Weighted clusters for the mixed-spin (1/2, 1) Heisenberg model on a 1/3-depleted square lattice, J = (1, 0.5, 1)

Spins 1/2 (A sites) and 1 (B sites) sit on an infinite square lattice with 1/3 of its sites removed. Its 2D cell has four sites (A1, A2, B1, B2), and A2(−1,0) is A2 shifted by (−1,0) cells. Each cell's five bonds form three symmetry classes:
class 1, J₁ = 1: A1–A2, A1–A2(−1,0) (making chains)
class 2, J₂ = 0.5: A1–B1, A2–B2(0,−1) (making dimers)
class 3, J₃ = 1: B1–B2 (making dimers)
H = Σ J Sᵢ·Sⱼ counts each bond once, with ħ = 1. Bound the ground-state energy per site, e.

Bounds are rounded outwards (lower ones down, upper ones up). Gaps and percentages come from the printed numbers.

Let c₁, c₂, c₃ be the means of ⟨S·S⟩ over each class. Then e = 0.5 c₁ + 0.25 c₂ + 0.25 c₃. Adding angular momenta shows 2c₁ ≥ −1 on a two-arm star (A1, A2, A2(−1,0)) and c₂ + c₃ ≥ −5/2 on a two-arm star (B1, A1, B2). Multiplying by 0.25 and 0.25 and summing gives e ≥ −0.8750.

Any state bounds e from above. These repeat a unit along the given cell vectors, perhaps with commuting or disjoint gates on top, so that interval arithmetic can evaluate them on the infinite lattice.
optimized unit | repeated by | e ≤
four unentangled spins | (1,0) (0,1) | −0.5 + 10⁻⁶
four spins with 5 commuting gates exp(−iθSᶻSᶻ), one a bond, in local axes | (1,0) (0,1) | −0.6968
two 12-site clusters | (3,0) (1,2) | −0.7355
one 12-site cluster joined by one 4-site and two 3-site gates | (2,1) (1,−1) | −0.7576

For Anderson's cluster bound, spread one cell's total couplings, 2 for c₁, 1 for c₂ and 1 for c₃, over the matching terms in a cluster, to make an operator W. Averaged over its symmetry copies, ⟨W⟩ = 4e in the ground state, so e ≥ λ/4 for its lowest eigenvalue λ. The weights can be tuned, and other terms added with weights that cancel over equivalent places, since neither changes that average. These are five of 23 clusters tried with tuned weights, each the best trade-off of bound and simplicity in its size range, except V, picked as a weaker contrast:
I, A1 with its three neighbours and two further sites: A1, B1, B2, A2(0,1), A2, A2(−1,0)
II, A1 with its three neighbours and four further sites: A1, B1, B2, A2(0,1), A2, A2(−1,0), A1(1,0), A1(−1,0)
III, A1 with its three neighbours and six further sites: A1, B1, B2, A2(0,1), A2, A2(−1,0), B2(0,−1), B2(−1,−1), A1(1,0), A1(−1,0)
IV, A1 with its three neighbours and eight further sites: A1, B1, B2, A2(0,1), A2, A2(−1,0), B2(0,−1), B2(−1,−1), A1(1,0), A1(−1,0), B1(0,−1), B1(−1,−1)
V, a class-3 bond with its two neighbours and eight further sites: B1, B2, A1, A2(0,1), A2, A1(0,1), A2(−1,0), A1(1,1), A1(1,0), A1(−1,0), A2(1,1), A2(−1,1)

The table has certified lower bounds on e, with the number of free weights in brackets. The gap is from a row's best bound to the best trial state's energy, relative to that energy's magnitude, 0.7576.
cluster | sites | bonds by class | equal weights | tuned weights | added pair terms | added four-site terms | gap | seconds
I | 6 | 2+2+1 | −0.8097 | −0.8009 (1) | −0.8009 (2) | none free | 5.7% | 0.1
II | 8 | 4+2+1 | −0.8421 | −0.7974 (2) | −0.7935 (4) | none free | 4.7% | 0.2
III | 10 | 4+4+1 | −0.8087 | −0.7898 (3) | −0.7843 (8) | −0.7840 (26) | 3.5% | 1
IV | 12 | 4+4+3 | −0.8221 | −0.7862 (4) | −0.7829 (18) | not run | 3.3% | 15
V | 12 | 8+2+1 | −0.8334 | −0.7899 (1) | −0.7827 (4) | −0.7826 (14) | 3.3% | 1
On V, tuned weights close 57% of the gap from −0.8334, added pair terms 9.5% and added four-site terms 0.13%.

Number the sites of III from 1 to 10. Each row's terms share its weight evenly.
for | terms | equal weight | mean in a ground state of that W | tuned weight
c₁ | 1–5, 1–6 | 1 | −0.344 | 1.5
c₁ | 5–9, 6–10 | 1 | −0.510 | 0.5
c₂ | 1–2 | 0.25 | −0.340 | 0.6
c₂ | 3–4 | 0.25 | −0.418 | 0.2
c₂ | 5–7, 6–8 | 0.5 | −0.560 | 0.2
c₃ | 2–3 | 1 | −1.911 | 1
Equal weights let c₁ be −0.510 on 5–9 but −0.344 on the equivalent 1–5. Tuning gives these two terms the weights 0.25 and 0.75, and both means become −0.427 in a mixture of the tuned W's lowest states. For total Sᶻ = 0, 1, 2, 3, 4, W's lowest levels are −3.1594, −3.1594, −3.1594, −3.1082, −2.7554, and no other sector goes below the least of them. With these rounded weights, interval Cholesky factorization proves W ≥ −3.1594, so e ≥ −0.7899. The table's −0.7898 comes from a separate certificate, with the weights tuned to seven decimals.

That optimum still tells apart operators that the lattice makes equivalent. Added terms equalize the set below, the best of up to four tried, using two of the five further free weights.
added terms | mean beforehand | weight
S·S on 1–7, 1–8 | 0.279 | −0.01
S·S on 2–5, 2–6 | 0.265 | −0.15
S·S on 7–9, 8–10 | 0.443 | 0.16
The six earlier weights are now 1.39, 0.61, 0.47, 0.19, 0.34, 1. With this rounding, W ≥ −3.1381, so e ≥ −0.7846, a gain of 0.0053. The table's −0.7843 comes from a separate certificate, with all eight free weights tuned to seven decimals.

The best lower bound is the table's entry for V with added four-site terms, whose certificate isn't printed. So −0.7826 ≤ e ≤ −0.7576, which is 0.2576 to 0.2826 below the unentangled state's −0.5. Quantum Monte Carlo on 864 sites at temperature 1/20 gives an uncertified −0.7629 ± 0.0001, 79% of the way from the lower bound to the upper.
uncertified mean | optimum of cluster V | best trial state | difference × coefficient in e
c₁ | −0.4250 | −0.3972 | 0.0139
c₂ | −0.4217 | −0.3531 | 0.0172
c₃ | −1.8584 | −1.8832 | −0.0062
The last column adds up to 0.0249, which differs from cluster V's gap of 0.0250 owing to rounding.

Retuning cluster III, without added terms, at other values of J₂ gives these bounds, beside its uncertified means:
J₂ | e ≥ | c₁ | c₂ | c₃
−0.1 | −0.7359 | −0.47 | 0.09 | −1.99
0.1 | −0.7362 | −0.47 | −0.10 | −1.99
0.3 | −0.7547 | −0.46 | −0.27 | −1.95
0.7 | −0.8407 | −0.38 | −0.58 | −1.78
0.9 | −0.9051 | −0.33 | −0.70 | −1.69
1.3 | −1.0622 | −0.24 | −0.85 | −1.56
Used as a trial state at another J₂, the original ground state has energy e + (0.5 c₂)(J₂ − 0.5), which can't be below that row's bound. Since e ≤ −0.7576, J₂ = 0.9 gives c₂ ≥ (−0.9051 + 0.7576)/0.2 ≥ −0.738 and J₂ = 0.1 gives c₂ ≤ (−0.7362 + 0.7576)/(−0.2) ≤ −0.107.